Gap at charge neutrality of a Dirac cone in a rectangular superlattice with plane group p2gg

In the infinite plane, H = σ·p + U + mσz with p = −i∇ and

U = −0.6 C₁
m = 0.1 + 0.5 C₂
C₁ = cos x cos y
C₂ = sin x sin 2y

The coordinates are the phases of the reciprocal basis vectors b₁ and b₂, the second anticlockwise of the first, and energies are in units of ħ|b₁| times the cone's velocity. Reciprocal vectors G = (h, j) have integer entries, and |G|² = h² + 0.5j². Number the bands in order as …, −1, 1, …, continuing from the bare cones. Bound Δ = min E₁(k) − max E₋₁(k).

Bounds, including those on ‖W‖ and |k| below, are rounded outwards (lower ones down, upper ones up). Percentages and bounds on Δ come from the printed numbers.

Subdivision bounds the two entries of W = U + mσz: −0.59 ≤ 0.1 − 0.6 C₁ + 0.5 C₂ ≤ 0.79 and −0.79 ≤ −0.1 − 0.6 C₁ − 0.5 C₂ ≤ 0.59. So ‖W‖ ≤ 0.79.

H has no lowest level, so a truncated matrix A gives no bound by itself. In the window |E| < 0.63, and for |k| ≤ 0.613, an omitted wave keeps a margin d = |G| − 0.613 − 0.79 − 0.63. If every d is positive, the omitted block of H − E has an inverse between ±1/d, even while W is being switched on. So by the Schur complement, with N states kept, bands −1 and 1 lie between levels N/2 and N/2 + 1 of A − R and the same levels of A + R, where R = Σ W|p⟩⟨p|W/d over the omitted states. A bound counts only if it falls inside the window. Where a coarse search puts the edges:

states | least d | E₋₁ at Γ, in A | certified | E₁ at Γ, in A | certified
22 | (√3 − 0.613) − 1.42 ≈ −0.30 | −0.0884 | no bound | 0.0884 | no bound
46 | (√5.5 − 0.613) − 1.42 ≈ 0.31 | −0.0845 | [−0.090, −0.078] | 0.0845 | [0.078, 0.090]
94 | (√11 − 0.613) − 1.42 ≈ 1.28 | −0.08441 | [−0.08465, −0.08417] | 0.08441 | [0.08417, 0.08465]
170 | (√19 − 0.613) − 1.42 ≈ 2.33 | −0.08442 | [−0.08443, −0.08442] | 0.08442 | [0.08442, 0.08443]

In A, E₋₁ is too low with 22 or 46 states and too high with 94 states, and E₁ is too low with 94 states and too high with 22 or 46 states. The lattice's symmetries, with the spin turned to match and time reversed for each reflection, leave 1/4 of the zone, a quadrilateral with corners Γ = (0, 0), Y = (0, 1/2), X = (1/2, 0) and S = (1/2, 1/2).

k | bare cones | E₋₁ | E₁
Γ | 0, 0 | [−0.085, −0.084] | [0.084, 0.085]
Y | −0.35, 0.35 | [−0.324, −0.323] | [0.323, 0.324]
X | −0.50, 0.50 | [−0.465, −0.464] | [0.464, 0.465]
S | −0.61, 0.61 | [−0.546, −0.545] | [0.545, 0.546]

A is affine in k. On a triangle, the top Ritz value of A + R in the centre's states up to band −1 is convex, and so greatest at a corner. Six triangles give E₋₁ ≤ −0.037:

corners | top Ritz value there
Γ, (0, 1/4), (1/4, 1/4) | −0.044, −0.151, −0.269
Γ, (1/4, 0), (1/4, 1/4) | −0.037, −0.236, −0.280
(0, 1/4), Y, (1/4, 1/4) | −0.167, −0.302, −0.244
(1/4, 0), X, (1/4, 1/4) | −0.245, −0.455, −0.270
(1/4, 1/4), Y, S | −0.286, −0.243, −0.507
(1/4, 1/4), X, S | −0.288, −0.428, −0.518

For E₁, add to A − R a large multiple of the projector on the centre's states up to band −1. By its rank, the least eigenvalue is still at most the level that bounds E₁. That is concave, and so least at a corner. Six triangles give E₁ ≥ 0.037:

corners | least eigenvalue there
Γ, (0, 1/4), (1/4, 1/4) | 0.044, 0.151, 0.269
Γ, (1/4, 0), (1/4, 1/4) | 0.037, 0.236, 0.280
(0, 1/4), Y, (1/4, 1/4) | 0.167, 0.301, 0.244
(1/4, 0), X, (1/4, 1/4) | 0.245, 0.455, 0.270
(1/4, 1/4), Y, S | 0.285, 0.242, 0.506
(1/4, 1/4), X, S | 0.287, 0.428, 0.518

Conversely, E₋₁ ≥ −0.0844248 at Γ and E₁ ≤ 0.0844248 there too, so Δ ≤ 0.1688496. The slack is the distance to that, as a share of its size. Now bisect the worst cell repeatedly, each half keeping its parent's bound if that is better.

triangles | max E₋₁ ≤ | min E₁ ≥ | Δ ≥ | slack | time
6 + 6 | −0.037 | 0.037 | 0.074 | 56% | 0.6 s
24 + 24 | −0.08408 | 0.08407 | 0.16815 | 0.41% | 2.8 s
100 + 100 | −0.0844210 | 0.0844210 | 0.1688420 | 0.0045% | 11 s

So 0.1688420 ≤ Δ ≤ 0.1688496. Discarding the cells whose bounds rule them out puts the maximum within 0.0024 of Γ and the minimum within 0.0024 of Γ, up to symmetry.